Building Bazley's bound for ¹Σg⁺, ³Σu⁺ and ¹Σu⁺ in BeHe₂⁶⁺ (line, R = 1 bohr)

Two electrons move in the continuum around fixed nuclei: He(1), Be and He(2) lie on a line in that order, with spacing R, where R = 1. In atomic units Ĥ = h₁ + h₂ + 1/r₁₂, with h = −∇²/2 − 2/r_He(1) − 4/r_Be − 2/r_He(2). Energies omit the nuclear repulsion, 2·8/1 + 4/2 = 18. The point group is D∞h, of whose rotations about the z axis only multiples of 45° are used to sort the states. In each of the sectors ¹Σg⁺ (totally symmetric), ³Σu⁺ (transforming like z) and ¹Σu⁺, the levels are E₀ ≤ E₁ ≤ …, with each multiplet counted once. Which configurations carry the lower bound on E₀?

Bounds are rounded outwards (lower ones down, upper ones up). Gaps and percentages come from the printed numbers.

The states of h below −1.57 are counted by the eigenvalues above 1 of its Birman–Schwinger kernel. Expanding that in 1950 Sturmians, with a bound on the rest, shows that eigenvalue number 31 is at most 0.975, so there are only 30: 6×σg + 4×σu + 4×πu + 2×πg + 2×δg + δu + φu. Gaussian orbitals |i⟩ approximate those, and 2×σu + 2×πu + 3×σg + πg + δg more, marked °, allow for correlation. Bounds on their residuals prove h ≥ Σ eᵢ|i⟩⟨i| − 1.57(1 − P), where P projects on all 43. These are the main ones used below, with their radius about the centre of charge, their mean inverse distance from each kind of centre (which shows where they sit) and their e:

orbital | √⟨r²⟩ | ⟨1/r_He(1)⟩ | ⟨1/r_Be⟩ | e
1σg | 0.437 | 1.02 | 3.98 | −12.024
1σu | 1.03 | 1.46 | 1.19 | −6.891
2σg | 1.17 | 1.43 | 1.33 | −6.036
3σg | 1.4 | 0.82 | 0.93 | −3.875
2σu | 1.9 | 0.73 | 0.79 | −3.169
4σg | 2.3 | 0.59 | 0.70 | −2.771
3σu | 2.0 | 0.76 | 0.65 | −2.398
4σu | 3.3 | 0.42 | 0.45 | −1.813
6σg | 3.9 | 0.36 | 0.42 | −1.639
7σg° | 1.8 | 1.26 | 1.12 | −0.691
6σu° | 1.6 | 0.89 | 1.78 | −0.222
8σg° | 1.7 | 0.98 | 3.56 | 0.194
9σg° | 0.99 | 1.97 | 1.52 | 1.550

Without repulsion a configuration has its bare energy, the sum of its e. A state with an electron outside P is only known to lie above −12.024 − 1.57 = −13.594, a ceiling on every bound from these orbitals. Bazley's projection restores part of the repulsion: by Cauchy–Schwarz, 1/r₁₂ is at least the operator that is (Q r₁₂ Q)⁻¹ on a set Q of configurations and 0 elsewhere, so that replacement lowers every level. A bound is set either by an eigenvalue of the matrix inside Q or by something left outside. Q starts from the lowest configuration. Each later step adds the lowest one outside if that holds the bound down, and otherwise the one that gains most at that step. The first few give a certificate: with their bare energies D on a diagonal and a rounded matrix M ≥ Q r₁₂ Q, completing squares in D + M⁻¹ − x leaves as many negative ones as there are eigenvalues below x. That is done with the exact M⁻¹ and shown rounded, without terms under 0.0005, and rounding M and x can leave it a little below the table's row for the same configurations. The conclusions use each table's last row, and not these short certificates.

¹Σg⁺ has 9·10/2 (σg⊗σg) + 6·7/2 (σu⊗σu) + 6·7/2 (πu⊗πu) + 3·4/2 (πg⊗πg) + 3·4/2 (δg⊗δg) + 1·2/2 (δu⊗δu) + 1·2/2 (φu⊗φu) = 101 configurations. From above, 128 correlated Gaussians give −21.7236, which leaves 2.3244 to recover from bare (1σg)².

added to Q | its bare energy | bound set by | E₀ ≥ | recovered
(1σg)² | −12.024 − 12.024 = −24.048 | Q's matrix | −22.237 | 77.9%
1σg 2σg | −12.024 − 6.036 = −18.060 | Q's matrix | −22.159 | 81.3%
1σg 8σg° | −12.024 + 0.194 = −11.830 | Q's matrix | −22.133 | 82.4%
1σg 4σg | −12.024 − 2.771 = −14.795 | Q's matrix | −22.108 | 83.5%
1σg 6σg | −12.024 − 1.639 = −13.663 | Q's matrix | −22.083 | 84.5%
1σg 3σg | −12.024 − 3.875 = −15.899 | Q's matrix | −22.057 | 85.7%
1σg 9σg° | −12.024 + 1.550 = −10.474 | Q's matrix | −22.046 | 86.1%
all 101 |  | Q's matrix | −21.908 | 92.1%

For the first three, with x = −22.137:

rows of M | rows of M⁻¹, to four decimals | diagonal of D + M⁻¹ − x
0.553  −0.178  −0.080 | 1.9347  0.3205  0.1602 | 0.0237
−0.178  1.148  −0.147 | 0.3205  0.9374  0.1297 | 5.0144
−0.080  −0.147  1.260 | 0.1602  0.1297  0.8190 | 11.1260

The quadratic form is about 11.126(v₃ + 0.014v₁ + 0.012v₂)² + 5.013(v₂ + 0.064v₁)² + 0.0011v₁². Outside Q nothing is below 1σg 3σg at −15.899, so E₀ ≥ −22.137, against the table's −22.133.

³Σu⁺ has 9·6 (σg⊗σu) + 6·3 (πu⊗πg) + 3·1 (δg⊗δu) = 75 configurations. From above, 256 correlated Gaussians give −17.8936, which leaves 1.0214 to recover from bare 1σg 1σu.

added to Q | its bare energy | bound set by | E₀ ≥ | recovered
1σg 1σu | −12.024 − 6.891 = −18.915 | Q's matrix | −18.008 | 88.8%
1σg 2σu | −12.024 − 3.169 = −15.193 | Q's matrix | −17.985 | 91.1%
1σu 2σg | −6.891 − 6.036 = −12.927 | Q's matrix | −17.965 | 93.0%
1σg 6σu° | −12.024 − 0.222 = −12.246 | Q's matrix | −17.959 | 93.6%
1σg 4σu | −12.024 − 1.813 = −13.837 | Q's matrix | −17.948 | 94.7%
2σg 2σu | −6.036 − 3.169 = −9.205 | Q's matrix | −17.942 | 95.3%
2σg 6σu° | −6.036 − 0.222 = −6.258 | Q's matrix | −17.936 | 95.8%
all 75 |  | Q's matrix | −17.907 | 98.7%

For the first three, with x = −17.966:

rows of M | rows of M⁻¹, to four decimals | diagonal of D + M⁻¹ − x
1.102  −0.243  −0.217 | 0.9564  0.1246  0.1088 | 0.0074
−0.243  1.828  0.042 | 0.1246  0.5636  0.0018 | 3.3366
−0.217  0.042  1.859 | 0.1088  0.0018  0.5506 | 5.5896

The quadratic form is about 5.590(v₃ + 0.019v₁)² + 3.337(v₂ + 0.037v₁)² + 0.0006v₁². Outside Q nothing is below 1σg 3σu at −14.422, so E₀ ≥ −17.966, against the table's −17.965.

¹Σu⁺ has 9·6 (σg⊗σu) + 6·3 (πu⊗πg) + 3·1 (δg⊗δu) = 75 configurations. From above, 256 correlated Gaussians give −17.7189, which leaves 1.1961 to recover from bare 1σg 1σu.

added to Q | its bare energy | bound set by | E₀ ≥ | recovered
1σg 1σu | −12.024 − 6.891 = −18.915 | Q's matrix | −17.902 | 84.7%
1σg 2σu | −12.024 − 3.169 = −15.193 | Q's matrix | −17.860 | 88.2%
1σg 6σu° | −12.024 − 0.222 = −12.246 | Q's matrix | −17.837 | 90.1%
1σg 4σu | −12.024 − 1.813 = −13.837 | Q's matrix | −17.807 | 92.6%
1σu 2σg | −6.891 − 6.036 = −12.927 | Q's matrix | −17.802 | 93.1%
1σu 3σg | −6.891 − 3.875 = −10.766 | Q's matrix | −17.795 | 93.6%
1σu 7σg° | −6.891 − 0.691 = −7.582 | Q's matrix | −17.792 | 93.9%
all 75 |  | Q's matrix | −17.752 | 97.2%

For the first three, with x = −17.838:

rows of M | rows of M⁻¹, to four decimals | diagonal of D + M⁻¹ − x
0.988  −0.294  −0.130 | 1.0942  0.2048  0.1603 | 0.0172
−0.294  1.803  −0.297 | 0.2048  0.6152  0.1652 | 3.2602
−0.130  −0.297  1.267 | 0.1603  0.1652  0.8444 | 6.4364

The quadratic form is about 6.436(v₃ + 0.025v₁ + 0.026v₂)² + 3.256(v₂ + 0.062v₁)² + 0.0008v₁². Outside Q nothing is below 1σg 3σu at −14.422, so E₀ ≥ −17.838, against the table's −17.837.

Taking out of the full Q every configuration with an orbital of one symmetry lowers the bounds by:

orbitals | ¹Σg⁺ | ³Σu⁺ | ¹Σu⁺
σg | 2.140 (to bare (1σg)²) | 1.008 (to bare 1σg 1σu) | 1.163 (to bare 1σg 1σu)
σu | 0.034 | 1.008 (to bare 1σg 1σu) | 1.163 (to bare 1σg 1σu)
πu | 0.056 | 0.008 | 0.019
πg | 0.002 | 0.008 | 0.019
δg | 0.002 | under 0.001 | under 0.001
δu | under 0.001 | under 0.001 | under 0.001
φu | under 0.001 | unused | unused

The full bounds took 19 s. In the vector that attains each (uncertified), the slack comes from the projected repulsion and from replacing h by e. Those two parts reach from the unrounded bound up to that vector's own true energy, and so need not add up to the gap to the Gaussians' upper bound. That gap is also given relative to the ionization energy (the ion's ground energy, from a separate trial function, less this level's upper bound: −12.023 + 21.723 = 9.700 for ¹Σg⁺, −12.023 + 17.893 = 5.870 for ³Σu⁺, −12.023 + 17.718 = 5.695 for ¹Σu⁺).

sector | leading weights | true − projected repulsion | ⟨h₁ + h₂⟩ − bare | gap
¹Σg⁺ | (1σg)² 0.988, 1σg 2σg 0.0079, 1σg 3σg 0.00080 | 2.2456 − 2.0521 = 0.1935 | 0.0091 | 0.1844 (1.9%)
³Σu⁺ | 1σg 1σu 0.995, 1σg 2σu 0.0030, 1σu 2σg 0.00074 | 0.9954 − 0.9846 = 0.0108 | 0.0035 | 0.0134 (0.23%)
¹Σu⁺ | 1σg 1σu 0.989, 1σg 2σu 0.0074, 1σg 6σu° 0.0013 | 1.1440 − 1.1131 = 0.0309 | 0.0062 | 0.0331 (0.58%)